Forces and potentials from energy bounds for ¹Σ⁺ and ³Σ⁺ in BLiH⁷⁺ (line with spacings R and 3R/2, R = 0.8 bohr)

Two electrons move in the continuum around fixed nuclei: H, Li and B lie on a line in that order, with spacings R and 3R/2, where R = 0.8. In atomic units Ĥ = h₁ + h₂ + 1/r₁₂, with h = −∇²/2 − 1/r_H − 3/r_Li − 5/r_B. Energies omit the nuclear repulsion, 3/0.8 + 15/1.2 + 5/2 = 18.75. The point group is C∞v, of whose rotations about the z axis only multiples of 45° are used to sort the states. In each of the sectors ¹Σ⁺ (totally symmetric) and ³Σ⁺, the levels are E₀ ≤ E₁ ≤ …, with each multiplet counted once. What does an enclosure of E₀ prove about the exact state?

Bounds are rounded outwards (lower ones and ρ down, upper ones up), and the factor 2λ + 2c − s is rounded up. Relative widths come from the printed numbers.

Certified lower bounds on the levels of h include −15.531 (1σ), −9.864 (2σ), −5.810 (3σ) and −5.227 (4σ). Their sums bound the levels of Ĥ, as the repulsion is positive. Bazley's projection, 1/r₁₂ ≥ (Q r₁₂ Q)⁻¹ with Q spanned by the pairs of 26 orbitals, restores part of it:

sector | some low configurations without repulsion | Bazley's E₀ ≥ | Bazley's E₁ ≥
¹Σ⁺ | (1σ)² −31.062, 1σ 2σ −25.395, 1σ 3σ −21.341 | −28.404 | −24.464
³Σ⁺ | 1σ 2σ −25.395, 1σ 3σ −21.341, 1σ 4σ −20.758 | −24.529 | −20.392

A normalized ψ of K correlated Gaussians has λ = ⟨Ĥ⟩ and r = (Ĥ − λ)ψ. Even with half its kinetic energy, h is certified to stay above −32. So with T the electrons' kinetic energy and any s > 0, Ĥ + c ≥ (T + s)/2 for c = 64 + s/2. Given ρ ≤ E₁ and μ ≥ ⟨r|(Ĥ + c)⁻¹|r⟩, the weighted Temple inequality bounds λ − E₀ by ε = μ(ρ + c)/(ρ − λ). Where Bazley's bound on E₀ is closer, ε is the distance to that. The part χ of ψ orthogonal to the exact state lies above ρ and has ⟨χ|Ĥ − E₀|χ⟩ ≤ ε, so ‖χ‖² ≤ b = ε/(ρ − λ) and ⟨χ|T|χ⟩ ≤ τ = 2ε + (2λ + 2c − s)b. By hydrogen's inequality ⟨χ|1/r|χ⟩ ≤ ‖χ‖‖∇χ‖, its 1/r₁₂ is at most √(bτ), and its Σ1/r over both electrons twice that. For an operator A ≥ 0, √⟨A⟩ obeys the triangle inequality, so the exact mean lies between the two values (√⟨ψ|A|ψ⟩ ± √⟨χ|A|χ⟩)², once the larger is divided by 1 − b. Each step is rounded outwards, with μ covering the rounding of λ, and each ± has one more unit in its last digit for the rounding of the root before it.

¹Σ⁺ has ρ = −24.464, s = 20 and c = 74. Some smaller bases give:

K | λ | μ | ε | b | τ | √(T in ψ) ± √τ | exact T
16 | −28.107 | 0.0125 | 0.170 | 0.0467 | 3.70 | 4.66 ± 1.94 | [7, 46]
32 | −28.1131 | 0.00136 | 0.0185 | 0.00507 | 0.401 | 4.658 ± 0.635 | [16, 29]
64 | −28.11370 | 0.000118 | 0.00161 | 0.000442 | 0.0350 | 4.658 ± 0.189 | [19.9, 23.6]

At K = 128 (14 s), λ = −28.113743 and μ = 8.36×10⁻⁶. Rounding up, ε = 0.000114, b = 0.000114/3.649743 = 3.13×10⁻⁵, τ = 2·0.000114 + 71.78·3.13×10⁻⁵ = 0.00248 and √(bτ) = 0.000279.

A | mean in ψ | its root ± √(bound in χ) | exact mean | relative width
T | 21.70042 | 4.6584 ± 0.0499 | [21.23, 22.17] | 4.3%
1/r₁₂ | 2.76788 | 1.6637 ± 0.0169 | [2.71, 2.83] | 4.3%
Σ1/r_H | 1.02111 | 1.0105 ± 0.0238 | [0.973, 1.070] | 9.5%
Σ1/r_Li | 1.73830 | 1.3184 ± 0.0238 | [1.67, 1.81] | 8.1%
Σ1/r_B | 9.26921 | 3.0445 ± 0.0238 | [9.12, 9.42] | 3.2%

³Σ⁺ has ρ = −20.392, s = 20 and c = 74. Some smaller bases give:

K | λ | μ | ε | b | τ | √(T in ψ) ± √τ | exact T
32 | −24.5113 | 0.00475 | 0.0177 | 0.00430 | 0.376 | 4.197 ± 0.615 | [12, 24]
64 | −24.51332 | 0.000468 | 0.00609 | 0.00148 | 0.130 | 4.197 ± 0.362 | [14.7, 20.9]
128 | −24.513501 | 3.46×10⁻⁵ | 0.000451 | 0.000110 | 0.00959 | 4.1975 ± 0.0981 | [16.8, 18.5]

At K = 256 (51 s), λ = −24.5135133 and μ = 3.93×10⁻⁶. Rounding up, ε = 0.0000512, b = 0.0000512/4.1215133 = 1.25×10⁻⁵, τ = 2·0.0000512 + 78.98·1.25×10⁻⁵ = 0.00109 and √(bτ) = 0.000117.

A | mean in ψ | its root ± √(bound in χ) | exact mean | relative width
T | 17.61859 | 4.1975 ± 0.0332 | [17.34, 17.90] | 3.2%
1/r₁₂ | 0.85911 | 0.9269 ± 0.0110 | [0.838, 0.880] | 4.9%
Σ1/r_H | 1.71222 | 1.3085 ± 0.0154 | [1.672, 1.753] | 4.7%
Σ1/r_Li | 3.93535 | 1.9838 ± 0.0154 | [3.87, 4.00] | 3.3%
Σ1/r_B | 5.89459 | 2.4279 ± 0.0154 | [5.82, 5.97] | 2.5%

The total energy E is E₀ ∈ [λ − ε, λ] plus the centres' own 18.75. The virial theorem gives the force on a uniform stretch, −R dE/dR = E + ⟨T⟩:

state | E | E + ⟨T⟩ | dE/dR | the frame tends to
¹Σ⁺ | [−9.3639, −9.3637] | [11.8661, 12.8063] | [−16.1, −14.8] | expand
³Σ⁺ | [−5.7636, −5.7635] | [11.5764, 12.1365] | [−15.18, −14.47] | expand

The exact means are ordered as follows.
T: ³Σ⁺ < ¹Σ⁺
1/r₁₂: ³Σ⁺ < ¹Σ⁺
Σ1/r_H: ¹Σ⁺ < ³Σ⁺
Σ1/r_Li: ¹Σ⁺ < ³Σ⁺
Σ1/r_B: ³Σ⁺ < ¹Σ⁺